Free energy of a spin-1/2 Heisenberg cluster on a 2×2×3 cubic block

Quantum spins a, b, c, d, e, f, g, h, i, j, k, l of size 1/2 have H = ΣJ S·S′ = a·b + a·c + a·e + b·d + b·f + c·d + c·g + d·h + e·f + e·g + e·i + f·h + f·j + g·h + g·k + h·l + i·j + i·k + j·l + k·l. With ħ and Boltzmann's constant 1, bound F = −T ln Z at T = 1.

Bounds are rounded outwards (lower ones down, upper ones up), and the gaps between them come from the printed numbers.

There are 2¹² = 4096 states. With X = S(S + 1) = 3/4, the means mₙ of Hⁿ over them are m₁ = 0, m₂ = ΣJ²XX′/3 = (20×(3/4)²)/3 = 15/4 and, with no triangles, m₃ = −ΣJ³XX′/6 = −(20×(3/4)²)/6 = −15/8. Exact integer traces give the next ones as 645/16, −495/8, 11607/16, −266175/128.

Adding angular momenta, b·(a + d + f) ≥ −5/4, c·(a + d + g) ≥ −5/4, e·(a + f + g + i) ≥ −3/2, h·(d + f + g + l) ≥ −3/2, j·(f + i + l) ≥ −5/4 and k·(g + i + l) ≥ −5/4, so H ≥ −8. Parallel spins give the ceiling 5.

Z/4096 is the mean over the spectrum of φ(x) = exp(−x), whose derivatives alternate in sign. A Gauss, Radau or Lobatto rule replaces the spectrum by a few weighted nodes with the same first K moments. It fixes none, one or both of those two ends as nodes, and the others are the roots of an orthogonal polynomial. By Hermite's remainder it overestimates Z if it has a node at −8, and otherwise underestimates it.
K = 2: Radau gives (15/271) φ(−8) + (256/271) φ(15/32) ≈ 165.0 + 0.6, so F ≥ −13.428.
   Radau gives (20/23) φ(−3/4) + (3/23) φ(5) ≈ 1.841 + 0.001, so F ≤ −8.928.
K = 3: Lobatto gives 0.02441 φ(−8) + 0.8905 φ(−15/58) + (135/1586) φ(5) ≈ 72.77 + 1.15 + 0.0006, so F ≥ −12.621.
   Gauss, from the roots of 4x² + 2x − 15, gives 0.4360 φ((−1 − √61)/4) + 0.5640 φ((−1 + √61)/4) ≈ 3.945 + 0.103, so F ≤ −9.715.
K = 4: Radau, from the roots of 50x² − 23x − 165, gives (15/2146) φ(−8) + 0.5436 φ(−1.601) + 0.4494 φ(2.061) ≈ 20.836 + 2.695 + 0.057, so F ≥ −11.479.
   Radau, from the roots of 38x² + 73x − 102, gives 0.28282 φ(−2.8597) + 0.6838 φ(0.9386) + (81/2426) φ(5) ≈ 4.937 + 0.267 + 0.0002, so F ≤ −9.967.
K = 5: Lobatto, from the roots of 13968x² + 12898x − 41097, gives 0.003513 φ(−8) + 0.3849 φ(−2.238) + 0.5884 φ(1.315) + 0.02321 φ(5) ≈ 10.47 + 3.61 + 0.16 + 0.0002, so F ≥ −10.974.
   Gauss, from the roots of 216x³ + 296x² − 2174x − 705, gives 0.12703 φ(−3.7955) + 0.6253 φ(−0.3139) + 0.2477 φ(2.739) ≈ 5.653 + 0.856 + 0.016, so F ≤ −10.193.
K = 6: Radau, from the roots of x³ − 0.173010x² − 9.35486x + 1.82927, gives 0.00155581 φ(−8) + 0.210608 φ(−3.06918) + 0.610801 φ(0.19563) + 0.177035 φ(3.0466) ≈ 4.6378 + 4.5332 + 0.5023 + 0.0084, so F ≥ −10.589.
   Radau, from the roots of x³ + 3.5105x² − 5.9535x − 9.0084, gives 0.068819 φ(−4.3984) + 0.51591 φ(−1.0544) + 0.4022 φ(1.942) + 0.01311 φ(5) ≈ 5.596 + 1.481 + 0.058 + 9×10⁻⁵, so F ≤ −10.282.

Twenty traces took 26 s. Gaps are relative to −T ln 4096 − F, which is 2.06 at the last row's midpoint, and some odd K are skipped.
K | F ≥ | F ≤ | gap
6 | −10.589 | −10.282 | 15%
7 | −10.455 | −10.337 | 5.7%
8 | −10.400 | −10.360 | 1.9%
9 | −10.383 | −10.369 | 0.68%
10 | −10.3770 | −10.3732 | 0.18%
12 | −10.37487 | −10.37462 | 0.012%
14 | −10.374720 | −10.374708 | 0.00058%
15 | −10.3747134 | −10.3747113 | 0.00010%
For the lower bound at K = 6, the bond-by-bond floor −15 gives −12.860, and the floor −7.54 from a certified diagonalization gives −10.537.

The susceptibility has χT = tr M²e^(−H/T)/Z, with M = ΣSᶻ. The same rules bound that trace, on the spectrum weighted by M², and it is divided by the opposite bound on Z. The mean of M² over all states is ΣX/3 = 3, that of M²H is (2/9)ΣJXX′ = 5/2, and higher powers of H give 13, 185/8, 2251/16, 4905/16. With K = 12:
T | F ≥ | F ≤ | χT ≥ | χT ≤
4 | −33.758 | −33.757 | 2.427 | 2.428
2 | −17.638 | −17.637 | 1.953 | 1.954
1 | −10.375 | −10.374 | 1.244 | 1.246
1/2 | −8.03 | −7.97 | 0.44 | 0.59
1/4 | −7.86 | −7.42 | 0.01 | 2.30